Uncertainty principles compared for a quartic-plus-sextic potential in three dimensions

(a) A particle in three dimensions has H = −∇² + V with V = r⁶/2 + r⁴/4 (ħ²/2m = 1). E₀ is its lowest energy. Find which inequalities for the kinetic energy T bound E₀, and how well.
(b) As in (a), with V = 4r⁶ + r⁴/4.

Bounds are rounded outwards (lower ones down, upper ones up). Gaps and percentages come from the rounded numbers as printed.

(a) The ground state has no node, so work among radial states. Here ∇²ψ = ψ″ + 2ψ′/r, with weight r².

The radial field r^q has divergence (q + 2)r^(q − 1), so Cauchy–Schwarz gives 4T⟨r^(2q)⟩ ≥ (q + 2)²⟨r^(q − 1)⟩². The power means ⟨r^k⟩^(1/k) grow with k.

Hardy, q = −1. T ≥ (1/4)⟨1/r²⟩, so H ≥ U = r⁶/2 + r⁴/4 + 1/(4r²), and
  r²(U − 7/12) = r⁸/2 + r⁶/4 − 7r²/12 + 1/4 = r²(r² − 2/3)²(r²/2 + 11/12) + (r² − 1/2)² + r²/108 ≥ 0
gives E₀ ≥ 7/12 > 0.583.

Coulomb, q = 0. With s = 1/⟨1/r⟩, T ≥ 1/s², while ⟨r⁶⟩ ≥ s⁶ and ⟨r⁴⟩ ≥ s⁴. So ⟨H⟩ ≥ F = s⁶/2 + s⁴/4 + 1/s², and
  s²(F − 13/8) = s⁸/2 + s⁶/4 − 13s²/8 + 1 = (s² − 3/4)²(s⁴/2 + s² + 1/2) + (23/32)(s² − 1)² ≥ 0
gives E₀ ≥ 13/8 = 1.625.

Heisenberg, q = 1. With s = √⟨r²⟩, T ≥ 9/(4s²), while ⟨r⁶⟩ ≥ s⁶ and ⟨r⁴⟩ ≥ s⁴. So ⟨H⟩ ≥ F = s⁶/2 + s⁴/4 + 9/(4s²), and
  s²(F − 119/40) = s⁸/2 + s⁶/4 − 119s²/40 + 9/4 = (s² − 1)²(s⁴/2 + 5s²/4 + 1) + (s² − 89/80)² + 79/6400 ≥ 0
gives E₀ ≥ 119/40 = 2.975.

Upper bound. The mean energy of any trial state is at least E₀. The state ψ = e^(−ar²/2) has ⟨rⁿ⁺²⟩/⟨rⁿ⟩ = (n + 3)/(2a), and kinetic energy 3a/2. So ⟨H⟩ = 3a/2 + 105/(16a³) + 15/(16a²), which has a minimum near a = 1.99, and a = 2 gives E₀ ≤ 3 + 105/128 + 15/64 = 519/128 < 4.055.

A more flexible state does better. Take ψ = (1 + 4r²/3)φ with φ = e^(−3r²/2), so that ψ′/φ = −4r³ − r/3. Averaging over the normalized φ², ⟨rⁿ⁺²⟩/⟨rⁿ⟩ = (n + 3)/6, so ⟨r²⟩ = 1/2, ⟨r⁴⟩ = 5/12, ⟨r⁶⟩ = 35/72, ⟨r⁸⟩ = 35/48 and ⟨r¹⁰⟩ = 385/288. Then
  norm = ⟨16r⁴/9 + 8r²/3 + 1⟩ = 20/27 + 4/3 + 1 = 83/27
  kinetic = ⟨16r⁶ + 8r⁴/3 + r²/9⟩ = 70/9 + 10/9 + 1/18 = 161/18
  potential = ⟨8r¹⁰/9 + 16r⁸/9 + 7r⁶/6 + r⁴/4⟩ = 385/324 + 35/27 + 245/432 + 5/48 = 2045/648
and E₀ ≤ (161/18 + 2045/648)/(83/27) = 7841/1992 < 3.937.

So 2.975 ≤ E₀ ≤ 3.937, a gap of 25% of the zero-point energy. Numerically (uncertified) E₀ ≈ 3.9099. On the same scale the lower bounds 0.583, 1.625 and 2.975 miss it by 85%, 58% and 24%, and the upper bounds 4.055 and 3.937 by 3.7% and 0.69%.

(b) Hardy, q = −1. T ≥ (1/4)⟨1/r²⟩, so H ≥ U = 4r⁶ + r⁴/4 + 1/(4r²), and
  r²(U − 229/256) = 4r⁸ + r⁶/4 − 229r²/256 + 1/4 = (r² − 3/8)²(4r⁴ + 337r²/108 + 16/9) + 7r⁶/54 ≥ 0
gives E₀ ≥ 229/256 > 0.894.

Coulomb, q = 0. With s = 1/⟨1/r⟩, T ≥ 1/s², while ⟨r⁶⟩ ≥ s⁶ and ⟨r⁴⟩ ≥ s⁴. So ⟨H⟩ ≥ F = 4s⁶ + s⁴/4 + 1/s², and
  s²(F − 5/2) = 4s⁸ + s⁶/4 − 5s²/2 + 1 = (s² − 1/2)²(4s⁴ + 17s²/4 + 79/32) + (25/32)(s² − 7/10)² ≥ 0
gives E₀ ≥ 5/2 = 2.5.

Heisenberg, q = 1. With s = √⟨r²⟩, T ≥ 9/(4s²), while ⟨r⁶⟩ ≥ s⁶ and ⟨r⁴⟩ ≥ s⁴. So ⟨H⟩ ≥ F = 4s⁶ + s⁴/4 + 9/(4s²), and
  s²(F − 23/5) = 4s⁸ + s⁶/4 − 23s²/5 + 9/4 = s²(s² − 2/3)²(4s² + 67/12) + (17/3)(s² − 5/8)² + s²/540 + 7/192 ≥ 0
gives E₀ ≥ 23/5 = 4.6.

Upper bound. The state ψ = e^(−ar²/2) has ⟨rⁿ⁺²⟩/⟨rⁿ⟩ = (n + 3)/(2a), and kinetic energy 3a/2. So ⟨H⟩ = 3a/2 + 105/(2a³) + 15/(16a²), which has a minimum near a = 3.23, and a = 3 gives E₀ ≤ 9/2 + 35/18 + 5/48 = 943/144 < 6.549.

A more flexible state does better. Take ψ = (1 + 3r²/2)φ with φ = e^(−9r²/4), so that ψ′/φ = −27r³/4 − 3r/2. Averaging over the normalized φ², ⟨rⁿ⁺²⟩/⟨rⁿ⟩ = (n + 3)/9, so ⟨r²⟩ = 1/3, ⟨r⁴⟩ = 5/27, ⟨r⁶⟩ = 35/243, ⟨r⁸⟩ = 35/243 and ⟨r¹⁰⟩ = 385/2187. Then
  norm = ⟨9r⁴/4 + 3r² + 1⟩ = 5/12 + 1 + 1 = 29/12
  kinetic = ⟨729r⁶/16 + 81r⁴/4 + 9r²/4⟩ = 105/16 + 15/4 + 3/4 = 177/16
  potential = ⟨9r¹⁰ + 201r⁸/16 + 19r⁶/4 + r⁴/4⟩ = 385/243 + 2345/1296 + 665/972 + 5/108 = 5345/1296
and E₀ ≤ (177/16 + 5345/1296)/(29/12) = 9841/1566 < 6.285.

So 4.600 ≤ E₀ ≤ 6.285, a gap of 27% of the zero-point energy. Numerically (uncertified) E₀ ≈ 6.2319. On the same scale the lower bounds 0.894, 2.500 and 4.600 miss it by 86%, 60% and 26%, and the upper bounds 6.549 and 6.285 by 5.1% and 0.85%.